Temple and Schur bounds for Mn₄ as a three-armed star

Site 1 is Mn³⁺ (s = 2); sites 2, 3, 4 are Mn⁴⁺ (s = 3/2). H = Σ J Sᵢ·Sⱼ over 3 bonds (model values, cm⁻¹):
J = 60 on 1–3, 1–4
J = 50 on 1–2
Bound E(S), the lowest energy of total spin S, and find the ground state's spin.

Bounds are rounded outwards (lower ones down, upper ones up), and the squared elements w and the terms of Schur's sum are rounded up. Errors and differences come from the printed numbers.

With S(…) summing spins, H is H₀ = 60 S₁·S(2,3,4) plus V = −10 S₁·S₂. If S(2,4) and S(2,3,4) have spins a and b, H₀ has Kambe's levels ε = −30 b(b+1) + 30 S(S+1) − 180. Also −10 S₁·S₂ ≥ −10×2×(3/2) = −30.

By Weyl, a sector's nth level is at least its nth ε − 30; ρ is this bound for n = 2. Its first Kambe state has ⟨H⟩ = η ≥ E, where each bond of V adds J × projection factors × the dot product of the groups it joins. V's squared elements w to other states follow from 6j symbols, and only nonzero ones are listed. Temple gives E ≥ η − Σw/(ρ − η) if η < ρ. The Schur complement gives E ≥ L if L < ρ and Σ w/(ε − 30 − L) ≤ η − L.

S = 5/2, 12 multiplets: (a, b) = (3, 9/2) at ε = −660, (2, 7/2) at −390, (3, 7/2) at −390, (1, 5/2) at −180, …
  η = −660 − 10×(1/3)×(−11) = −1870/3, between −623.3334 and −623.3333, and ρ = −420.
  To (2, 7/2) at −390: w = 10²×25/24 < 104.2
  To (3, 7/2) at −390: w = 10²×25/72 < 34.73
  Temple: E ≥ −623.3334 − 138.93/203.3333 ≥ −624.017.
  Schur: L = −624.015 works, as 104.2/204.015 + 34.73/204.015 ≤ 0.5108 + 0.1703 = 0.6811 ≤ 0.6816.

S = 3/2, 11 multiplets: (a, b) = (2, 7/2) at ε = −540, (3, 7/2) at −540, (1, 5/2) at −330, (2, 5/2) at −330, …
  η = −540 − 10×(2/7)×(−9) = −3600/7, between −514.2858 and −514.2857. The lowest ε is degenerate, so Weyl's E ≥ −570 stands.

Diagonalization certifies −623.89239 ≤ E(5/2) ≤ −623.89238. Errors from that upper end, relative to η − E ≈ −623.3333 + 623.89238 = 0.55908, with Schur and Ritz keeping the lowest Kambe states exactly:
  Weyl: ≥ −690 (11824%)
  Temple: ≥ −624.017 (22%)
  1 state: ≥ −624.015 (22%), ≤ −623.3333 (100%)
  3 states: ≥ −623.89254 (0.029%), ≤ −623.8903 (0.37%)
  6 states: ≥ −623.89239 (<0.01%), ≤ −623.89237 (<0.01%)
Second-order perturbation theory, −623.3333 − 104.2/270 − 34.73/270 ≈ −623.848, is too high by 7.9% of η − E.

For other spins Weyl gives E(7/2) ≥ −480 from (3, 9/2), E(1/2) ≥ −450 from (1, 5/2), E(9/2) ≥ −210 from (3, 9/2), and no less for the rest. So S = 5/2 is lowest, by between −570 + 623.89238 = 53.89238 and −514.2857 + 623.89239 = 109.60669 cm⁻¹.